Low levels of a charge screened by an exponential cloud, bounded by tangent power laws

In the continuum in three dimensions, H = −½∇² + V(r) in atomic units, with V(r) = −(1/r + 0.005)e^(−0.01r). A level (n,ℓ) has n radial nodes and angular momentum ℓ. Bound (0,1), (0,2), (1,1), (2,0), (0,4), (2,1), (1,3) and (3,0), with errors relative to each level's binding energy.

Bounds are rounded outwards (lower ones down, upper ones up). Errors and gaps come from the printed numbers.

Here V′ = (1/r² + 0.01/r + 0.00005)e^(−0.01r) is positive, and V″ = −(2/r³ + 0.02/r² + 0.0001/r + 0.0000005)e^(−0.01r). If V is a convex function of h(r), each tangent c + a h lies below V and bounds every level from below, by min–max. Concavity gives upper bounds. Any contact radius t is valid. The tables round the best t, and give the tangent's a and c, the level in the potential a h, and the bound that results. Errors are measured from the middle of the node count's intervals, in the last table.

For h = −1/r, rV″ + 2V′ = −0.0000005r e^(−0.01r) is negative, so V is concave in h. Then a = (1 + 0.01t + 0.00005t²)e^(−0.01t) and c = 0.00005(100 + t)e^(−0.01t). The Coulomb levels give E ≤ c − 0.5a²/N², with N = n + ℓ + 1. This is best where t³V′ = (t + 0.01t² + 0.00005t³)e^(−0.01t) equals N².
level | N | t | a | c | level of a h | upper | error
(0,1) | 2 | 4 | 0.99998965 | 0.00499611 | −0.12499741 | −0.1200013 | 0.00096%
(0,2) | 3 | 9 | 0.99988641 | 0.00498092 | −0.05554294 | −0.0505620 | 0.0067%
(1,1) | 3 | 9 | 0.99988641 | 0.00498092 | −0.05554294 | −0.0505620 | 0.015%
(2,0) | 3 | 9 | 0.99988641 | 0.00498092 | −0.05554294 | −0.0505620 | 0.019%
(0,4) | 5 | 25 | 0.9978385 | 0.0048675 | −0.0199136 | −0.015046 | 0.085%
(2,1) | 4 | 16 | 0.99939424 | 0.0049424 | −0.0312122 | −0.026269 | 0.094%
(1,3) | 5 | 25 | 0.9978385 | 0.0048675 | −0.0199136 | −0.015046 | 0.21%
(3,0) | 4 | 16 | 0.99939424 | 0.0049424 | −0.0312122 | −0.026269 | 0.11%

From below, V ≥ −1/r gives E ≥ −0.5/N²: −0.1250 for (0,1), −0.0556 for (0,2), −0.0556 for (1,1), −0.0556 for (2,0), −0.0200 for (0,4), −0.0313 for (2,1), −0.0200 for (1,3) and −0.0313 for (3,0).

A validated node count gives the true levels. They are shown with the gap between the best bounds above and the uncertified mean radius:
level | E between | envelope gap | ⟨r⟩
(0,1) | −0.1200025 and −0.1200024 | 4.2% | 5.00
(0,2) | −0.05056539 and −0.05056537 | 10% | 10.5
(1,1) | −0.05056944 and −0.05056943 | 10% | 12.5
(2,0) | −0.05057145 and −0.05057144 | 10% | 13.5
(0,4) | −0.0150589 and −0.0150588 | 33% | 27.6
(2,1) | −0.02629363 and −0.02629362 | 19% | 23.0
(1,3) | −0.0150780 and −0.0150779 | 33% | 31.6
(3,0) | −0.02629692 and −0.02629691 | 19% | 24.0

Of the seven steps between these levels in order of energy, the envelopes prove (0,1) < (2,0), (0,2) < (3,0) and (2,1) < (1,3). Concavity in −1/r itself (Baumgartner–Grosse–Martin) puts (1,1) below (0,2), (2,0) below (1,1), (1,3) below (0,4) and (3,0) below (2,1), in fact by 4.1×10⁻⁶, 2.0×10⁻⁶, 0.000019 and 3.3×10⁻⁶.